Is Seidl's plan optimal for five electrons with a softened Coulomb repulsion?

On a continuous line, the unit cells from x = 0 to 13 have constant densities ρ = A 0.05, B 0.1, C 0.1, D 0.15, E 0.15, F 0.2, G 0.3, H 0.35, J 0.45, K 0.55, L 0.75, M 0.9, P 0.95. Pairs at distance d repel with w = 1/√(d² + 2.25). V is the least mean repulsion of any plan, a joint distribution of the 5 positions with density ρ.

Bounds on V are rounded outwards (lower ones down, upper ones up), and percentages come from the printed numbers. Numbers after “at least” are rounded down, and those after “within” up, as is the constant κ.

With ∫xρ = 46.45 and ∫x²ρ ≈ 476.867, the mean d² of a pair is at most (1/2)(476.867 − 2157.603/5) ≈ 22.67, which would need a fixed centre of mass. As w is falling and convex in d², V ≥ 2.003.

The running totals of ρ are 0.05, 0.15, 0.25, 0.4, 0.55, 0.75, 1.05, 1.4, 1.85, 2.4, 3.15, 4.05, 5. Seidl's plan puts particles where they reach t, t + 1, t + 2, t + 3 and t + 4, for t uniform in (0, 1), moving linearly through
t | positions | repulsion, at the unrounded positions
0 | 0, 6.83, 9.27, 10.8, 11.94 | 2.520
0.05 | 1, 7, 9.36, 10.87, 12 | 2.592
0.15 | 2, 7.29, 9.55, 11, 12.11 | 2.688
0.25 | 3, 7.57, 9.73, 11.11, 12.21 | 2.800
0.4 | 4, 8, 10, 11.28, 12.37 | 2.945
0.55 | 5, 8.33, 10.2, 11.44, 12.53 | 3.087
0.75 | 6, 8.78, 10.47, 11.67, 12.74 | 3.261
0.85 | 6.33, 9, 10.6, 11.78, 12.84 | 3.329
1 | 6.83, 9.27, 10.8, 11.94, 13 | 3.423
Integrating over t gives V ≤ 3.0188. The plan would be optimal if w were convex in d, but w is concave below d ≈ 1.06. The tangent at d = 1.91 stays under w down to 0, and using it on that stretch makes w convex and gives V ≥ 2.9883. The two differ because neighbours come within 1.06.

A plan on cell centres becomes a continuous one, with the same distances, when all particles slide together across their cells. This one gives V ≤ 3.066:
probability | cells | d | repulsion, rounded
0.05 | AGKLP | 6, 9, 10, 12, 3, 4, 6, 1, 3, 2 | 2.400
0.1 | BHKLP | 6, 8, 9, 11, 2, 3, 5, 1, 3, 2 | 2.627
0.05 | CHKMM | 5, 7, 9, 9, 2, 4, 4, 2, 2, 0 | 2.885
0.05 | CHKMP | 5, 7, 9, 10, 2, 4, 5, 2, 3, 1 | 2.618
0.15 | DHKMP | 4, 6, 8, 9, 2, 4, 5, 2, 3, 1 | 2.707
0.15 | EJLMP | 4, 6, 7, 8, 2, 3, 4, 1, 2, 1 | 3.100
0.2 | FJLMP | 3, 5, 6, 7, 2, 3, 4, 1, 2, 1 | 3.233
0.1 | GJLMP | 2, 4, 5, 6, 2, 3, 4, 1, 2, 1 | 3.429
0.15 | GKLMP | 3, 4, 5, 6, 1, 2, 3, 1, 2, 1 | 3.648

For a lower bound, take any plan and round each coordinate up or down at random, independently and without bias, to a mesh of spacing h. That adds a variance of h²/6 on average, so if w″ ≤ κ the repulsion rises by at most κh²/6 for each pair, or 5κh²/3 in all. Here w″ peaks at d² = 3.375, and κ = 0.06 suffices. Whatever the plan, each cell's weight goes equally to its ends, giving node occupations m. So for any potential u on the nodes, the rounded plan costs at least the mesh bound, Σmu + min(repulsion − Σu), minimized over all their configurations. For h = 1, with an optimal u rounded:
x = 0, 1, 2, 3, 4, 5, 6, 7, 8, 9, 10, 11, 12, 13: m = 0.025, 0.075, 0.1, 0.125, 0.15, 0.175, 0.25, 0.325, 0.4, 0.5, 0.65, 0.825, 0.925, 0.475; u = 0, 0.051, 0.118, 0.201, 0.293, 0.421, 0.571, 0.78, 0.936, 1.155, 1.293, 1.33, 1.219, 0.919
Rounded down, Σmu is 5.0083 and the minimum is −1.9844, with particles at 5, 9, 10, 12 and 12.

Finer meshes, with upper bounds from sliding plans across cells of side h (the best of which stands for V in gap/V), give
h | nodes | mesh bound | 5κh²/3, rounded up | V ≥ | V ≤ | gap/V | time
1 | 14 | 3.023 | 0.100 | 2.923 | 3.066 | 4.7% | 0.04 s
1/2 | 27 | 3.018 | 0.025 | 2.993 | 3.034 | 1.4% | 0.3 s
1/4 | 53 | 3.0184 | 0.0063 | 3.0121 | 3.0217 | 0.32% | 5 s

The best of these bounds are 3.0121 ≤ V ≤ 3.0188, so Seidl's plan is within 0.23%, but not proved optimal. Changing the range in w = 1/√(d² + s), and taking the better of the mesh h = 1/4 and the bounds from Seidl's plan:
s | V ≥ | V ≤ | Seidl's plan | which is
0.25 | 3.7641 | 3.7642 | 3.7642 | optimal, as the tangent at d = 0.64 leaves w unchanged at all its distances
1 | 3.3897 | 3.3940 | 3.3940 | within 0.13%, but not proved optimal
6.25 | 2.421018 | 2.424128 | 2.425511 | too high by at least 0.057%
20.25 | 1.70642 | 1.70728 | 1.71126 | too high by at least 0.23%